Two strictly correlated electrons in a nanocrystal of 11 cubes

In continuous space, the density ρ is constant on unit cubes, listed with their lowest corners: A (3,0,0) 0.05, B (1,1,0) 0.1, C (2,1,0) 0.2, D (3,1,0) 0.1, E (0,2,0) 0.05, F (1,2,0) 0.2, G (2,2,0) 0.85, H (2,1,1) 0.1, J (1,2,1) 0.1, K (2,2,1) 0.2, L (1,2,2) 0.05. Pairs at distance d repel with w = 1/d. V is the least mean repulsion of any plan, a joint distribution of the 2 positions with density ρ.

Bounds on V are rounded outwards (lower ones down, upper ones up). Gaps come from the printed numbers.

With ∫rρ = (4.6, 4.4, 1.5) and ∫r²ρ = 23.60, the mean d² of a pair is at most 2(23.60 − 42.77/2) = 4.43, which would need a fixed centre of mass. As w is falling and convex in d², V ≥ 0.475.

A plan on cell centres becomes a continuous one, with the same distances, when all particles slide together across their cells. This one gives V ≤ 0.759:
probability | cells | d² | repulsion, rounded
0.05 | AG | 5 | 0.447
0.1 | BG | 2 | 0.707
0.05 | CG | 1 | 1.000
0.15 | CK | 2 | 0.707
0.1 | DG | 2 | 0.707
0.05 | EG | 4 | 0.500
0.2 | FG | 1 | 1.000
0.1 | GH | 2 | 0.707
0.1 | GJ | 2 | 0.707
0.05 | GK | 1 | 1.000
0.05 | GL | 5 | 0.447

For a lower bound, take any plan and round each coordinate up or down at random, independently and without bias, to a mesh of spacing h. That adds a variance of h²/6 on average, so if w″ ≤ κ the repulsion rises by at most κh²/6 for each pair and axis, or κh²/2 in all. Lowering 1/d to (3c² − d²)/(2c³) for d < c makes κ = 2/c³. Whatever the plan, each cell's weight goes equally to its corners, giving node occupations m. So for any potential u on the nodes, the rounded plan costs at least the mesh bound, Σmu + min(repulsion − Σu), minimized over all their configurations. For h = 1 and c = 2, with an optimal u rounded:
y = 0, z = 0, x = 3, 4: m = 0.00625, 0.00625; u = 0.043, 0
y = 1, z = 0, x = 1, 2, 3, 4: m = 0.0125, 0.0375, 0.04375, 0.01875; u = 0.114, 0.189, 0.15, 0.075
y = 2, z = 0, x = 0, 1, 2, 3, 4: m = 0.00625, 0.04375, 0.16875, 0.14375, 0.0125; u = 0.045, 0.176, 0.343, 0.292, 0.114
y = 3, z = 0, x = 0, 1, 2, 3: m = 0.00625, 0.03125, 0.13125, 0.10625; u = 0.031, 0.137, 0.292, 0.229
y = 0, z = 1, x = 3, 4: m = 0.00625, 0.00625; u = 0.058, 0.019
y = 1, z = 1, x = 1, 2, 3, 4: m = 0.0125, 0.05, 0.05625, 0.01875; u = 0.134, 0.228, 0.189, 0.095
y = 2, z = 1, x = 0, 1, 2, 3, 4: m = 0.00625, 0.05625, 0.21875, 0.18125, 0.0125; u = 0.062, 0.228, 0.406, 0.343, 0.167
y = 3, z = 1, x = 0, 1, 2, 3: m = 0.00625, 0.04375, 0.16875, 0.13125; u = 0.045, 0.176, 0.331, 0.292
y = 1, z = 2, x = 2, 3: m = 0.0125, 0.0125; u = 0.134, 0.114
y = 2, z = 2, x = 1, 2, 3: m = 0.01875, 0.05625, 0.0375; u = 0.134, 0.228, 0.176
y = 3, z = 2, x = 1, 2, 3: m = 0.01875, 0.04375, 0.025; u = 0.114, 0.176, 0.137
y = 2, z = 3, x = 1, 2: m = 0.00625, 0.00625; u = 0.045, 0.062
y = 3, z = 3, x = 1, 2: m = 0.00625, 0.00625; u = 0.031, 0.045
Rounded down, Σmu is 0.527 and the minimum is −0.073, with particles at (3, 2, 0) and (2, 2, 1).

Finer meshes, with upper bounds from sliding plans across cells of side h (the best of which stands for V in gap/V), give
h | nodes | c | mesh bound | κh²/2, rounded up | V ≥ | V ≤ | gap/V | time
1 | 42 | 2 | 0.454 | 0.125 | 0.329 | 0.759 | 77% | 0.02 s
1/2 | 189 | 1.8 | 0.515 | 0.043 | 0.472 | 0.584 | 20% | 0.07 s
1/3 | 508 | 1.7 | 0.529 | 0.023 | 0.506 | 0.564 | 10% | 0.3 s
1/4 | 1065 | 1.7 | 0.534 | 0.013 | 0.521 | 0.556 | 6.3% | 1 s

Averages over the finest plan (uncertified):
one electron in | its partner's position | distance
A, around (3.5, 0.5, 0.5) | (2.3, 2.4, 0.7) | 2.4
B, around (1.5, 1.5, 0.5) | (2.7, 2.7, 0.7) | 1.8
C, around (2.5, 1.5, 0.5) | (2.3, 2.8, 0.8) | 1.7
D, around (3.5, 1.5, 0.5) | (2.0, 2.4, 0.7) | 1.9
E, around (0.5, 2.5, 0.5) | (2.6, 2.2, 0.7) | 2.2
F, around (1.5, 2.5, 0.5) | (2.9, 2.2, 0.7) | 1.7
G, around (2.5, 2.5, 0.5) | (2.1, 1.9, 1.0) | 1.9
H, around (2.5, 1.5, 1.5) | (2.3, 2.7, 0.3) | 1.8
J, around (1.5, 2.5, 1.5) | (2.7, 2.3, 0.3) | 1.9
K, around (2.5, 2.5, 1.5) | (2.3, 2.2, 0.2) | 1.7
L, around (1.5, 2.5, 2.5) | (2.4, 2.2, 0.5) | 2.3